Local energies for two electrons on a graph of six sites and nine bonds

The bonds ⟨ij⟩ are 1–2, 2–3, 2–4, 2–5, 2–6, 3–4, 3–6, 4–5, 5–6. An up and a down electron hop with amplitude −t, and have energy U on the same site and V on bonded sites. Enclose the lowest eigenvalue E₀ for
  (a) t = 3 on 1–2, 2 on 2–3, 2–4, 2–5, 2–6 and 1 elsewhere; U = 4; V = 0
  (b) t = 3 on 3–4, 3–6, 4–5, 5–6 and 1 elsewhere; U = 2; V = −2
  (c) t = 1 on 1–2 and 2 elsewhere; U = 2; V = −4

Bounds are rounded outwards (lower ones down, upper ones up). Percentages come from the rounded numbers as printed.

(a) Let ψ depend on the particles' sites, in the order named. No off-diagonal element is positive, so by Perron–Frobenius some ground state is nonnegative and has every symmetry. Up to the site permutations (3 4 5 6) and (3 5), and exchanging the electrons, the amplitudes (with their weights) are ψ₁ on [1,1] (1), ψ₂ on [1,2] (2), ψ₃ on [1,3] (8), ψ₄ on [2,2] (1), ψ₅ on [2,3] (8), ψ₆ on [3,3] (4), ψ₇ on [3,4] (8), ψ₈ on [3,5] (4). The weight w counts the configurations that share an amplitude. H is symmetric for the squared norm Σ wψ², and ⟨H⟩ = Σ wψ(Hψ)/Σ wψ². On the amplitudes, H acts as
  (Hψ)₁ = 4ψ₁ − 6ψ₂
  (Hψ)₂ = −3ψ₁ − 8ψ₃ − 3ψ₄
  (Hψ)₃ = −2ψ₂ − 2ψ₃ − 3ψ₅
  (Hψ)₄ = −6ψ₂ + 4ψ₄ − 16ψ₅
  (Hψ)₅ = −3ψ₃ − 2ψ₄ − 2ψ₅ − 2ψ₆ − 4ψ₇ − 2ψ₈
  (Hψ)₆ = −4ψ₅ + 4ψ₆ − 4ψ₇
  (Hψ)₇ = −4ψ₅ − 2ψ₆ − 2ψ₈
  (Hψ)₈ = −4ψ₅ − 4ψ₇
The row sums are −2, −14, −7, −18, −15, −4, −8, −8, so E₀ ≥ −18 (Gershgorin).

For any positive ψ, the lowest level is a weighted average of the entry-by-entry ratios Hψ/ψ, as the overlap of ψ with that nonnegative ground state shows. So the least ratio is a lower bound (Barta), while ⟨H⟩ is an upper bound. ψ = (1, 2, 1, 3, 2, 1, 1, 1) gives Hψ = (−8, −20, −12, −32, −21, −8, −12, −12), with ratios of about −8, −10, −12, −10.67, −10.5, −8, −12, −12. The least gives E₀ ≥ −12, and ⟨H⟩ = (−8 − 80 − 96 − 96 − 336 − 32 − 96 − 48)/(1 + 8 + 8 + 9 + 32 + 4 + 8 + 4) = −396/37 ≤ −10.7027.

ψ = (6, 13, 8, 20, 14, 6, 8, 8) gives Hψ = (−54, −142, −84, −222, −152, −64, −84, −88), with ratios of about −9, −10.92, −10.5, −11.1, −10.86, −10.67, −10.5, −11. The least gives E₀ ≥ −111/10 = −11.1, and ⟨H⟩ = (−324 − 3692 − 5376 − 4440 − 17024 − 1536 − 5376 − 2816)/(36 + 338 + 512 + 400 + 1568 + 144 + 512 + 256) ≤ −10.7764.

Hence −11.1 ≤ E₀ ≤ −10.7764, a gap of 3.0% of the trial energy's depth below the best unsymmetrized configuration (at 0). Numerically (uncertified) E₀ ≈ −10.7818, so the lower bound has 98% of the slack.

(b) Now
  (Hψ)₁ = 2ψ₁ − 2ψ₂
  (Hψ)₂ = −ψ₁ − 2ψ₂ − 4ψ₃ − ψ₄
  (Hψ)₃ = −ψ₂ − 6ψ₃ − ψ₅
  (Hψ)₄ = −2ψ₂ + 2ψ₄ − 8ψ₅
  (Hψ)₅ = −ψ₃ − ψ₄ − 8ψ₅ − ψ₆ − 2ψ₇ − ψ₈
  (Hψ)₆ = −2ψ₅ + 2ψ₆ − 12ψ₇
  (Hψ)₇ = −2ψ₅ − 6ψ₆ − 2ψ₇ − 6ψ₈
  (Hψ)₈ = −2ψ₅ − 12ψ₇
The row sums are 0, −8, −8, −8, −14, −12, −16, −14, so E₀ ≥ −16.

ψ = (1, 1, 1, 3, 5, 5, 6, 6) gives Hψ = (0, −10, −12, −36, −67, −72, −88, −82), with ratios of about 0, −10, −12, −12, −13.4, −14.4, −14.67, −13.67. The least gives E₀ ≥ −44/3 ≥ −14.6667, and ⟨H⟩ = (−20 − 96 − 108 − 2680 − 1440 − 4224 − 1968)/(1 + 2 + 8 + 9 + 200 + 100 + 288 + 144) = −1317/94 ≤ −14.0106.

ψ = (1, 2, 2, 8, 14, 17, 20, 19) gives Hψ = (−2, −21, −28, −100, −198, −234, −284, −268), with ratios of about −2, −10.5, −14, −12.5, −14.14, −13.76, −14.2, −14.11. The least gives E₀ ≥ −71/5 = −14.2, and ⟨H⟩ = (−2 − 84 − 448 − 800 − 22176 − 15912 − 45440 − 20368)/(1 + 8 + 32 + 64 + 1568 + 1156 + 3200 + 1444) ≤ −14.0813.

Hence −14.2 ≤ E₀ ≤ −14.0813, a gap of 0.98% of the trial energy's depth below the best unsymmetrized configuration (at −2). Numerically E₀ ≈ −14.0868, so the lower bound has 95% of the slack.

(c) Now
  (Hψ)₁ = 2ψ₁ − 2ψ₂
  (Hψ)₂ = −ψ₁ − 4ψ₂ − 8ψ₃ − ψ₄
  (Hψ)₃ = −2ψ₂ − 4ψ₃ − ψ₅
  (Hψ)₄ = −2ψ₂ + 2ψ₄ − 16ψ₅
  (Hψ)₅ = −ψ₃ − 2ψ₄ − 8ψ₅ − 2ψ₆ − 4ψ₇ − 2ψ₈
  (Hψ)₆ = −4ψ₅ + 2ψ₆ − 8ψ₇
  (Hψ)₇ = −4ψ₅ − 4ψ₆ − 4ψ₇ − 4ψ₈
  (Hψ)₈ = −4ψ₅ − 8ψ₇
The row sums are 0, −14, −7, −16, −19, −10, −16, −12, so E₀ ≥ −19.

ψ = (1, 2, 1, 6, 6, 4, 5, 4) gives Hψ = (−2, −23, −14, −88, −97, −56, −76, −64), with ratios of about −2, −11.5, −14, −14.67, −16.17, −14, −15.2, −16. The least gives E₀ ≥ −97/6 ≥ −16.1667, and ⟨H⟩ = (−2 − 92 − 112 − 528 − 4656 − 896 − 3040 − 1024)/(1 + 8 + 8 + 36 + 288 + 64 + 200 + 64) = −3450/223 ≤ −15.4708.

ψ = (1, 3, 2, 16, 17, 10, 13, 11) gives Hψ = (−4, −45, −31, −246, −264, −152, −204, −172), with ratios of about −4, −15, −15.5, −15.375, −15.53, −15.2, −15.69, −15.64. The least gives E₀ ≥ −204/13 ≥ −15.6924, and ⟨H⟩ = (−4 − 270 − 496 − 3936 − 35904 − 6080 − 21216 − 7568)/(1 + 18 + 32 + 256 + 2312 + 400 + 1352 + 484) ≤ −15.5456.

Hence −15.6924 ≤ E₀ ≤ −15.5456, a gap of 1.3% of the trial energy's depth below the best unsymmetrized configuration (at −4). Numerically E₀ ≈ −15.5485, so the lower bound has 98% of the slack.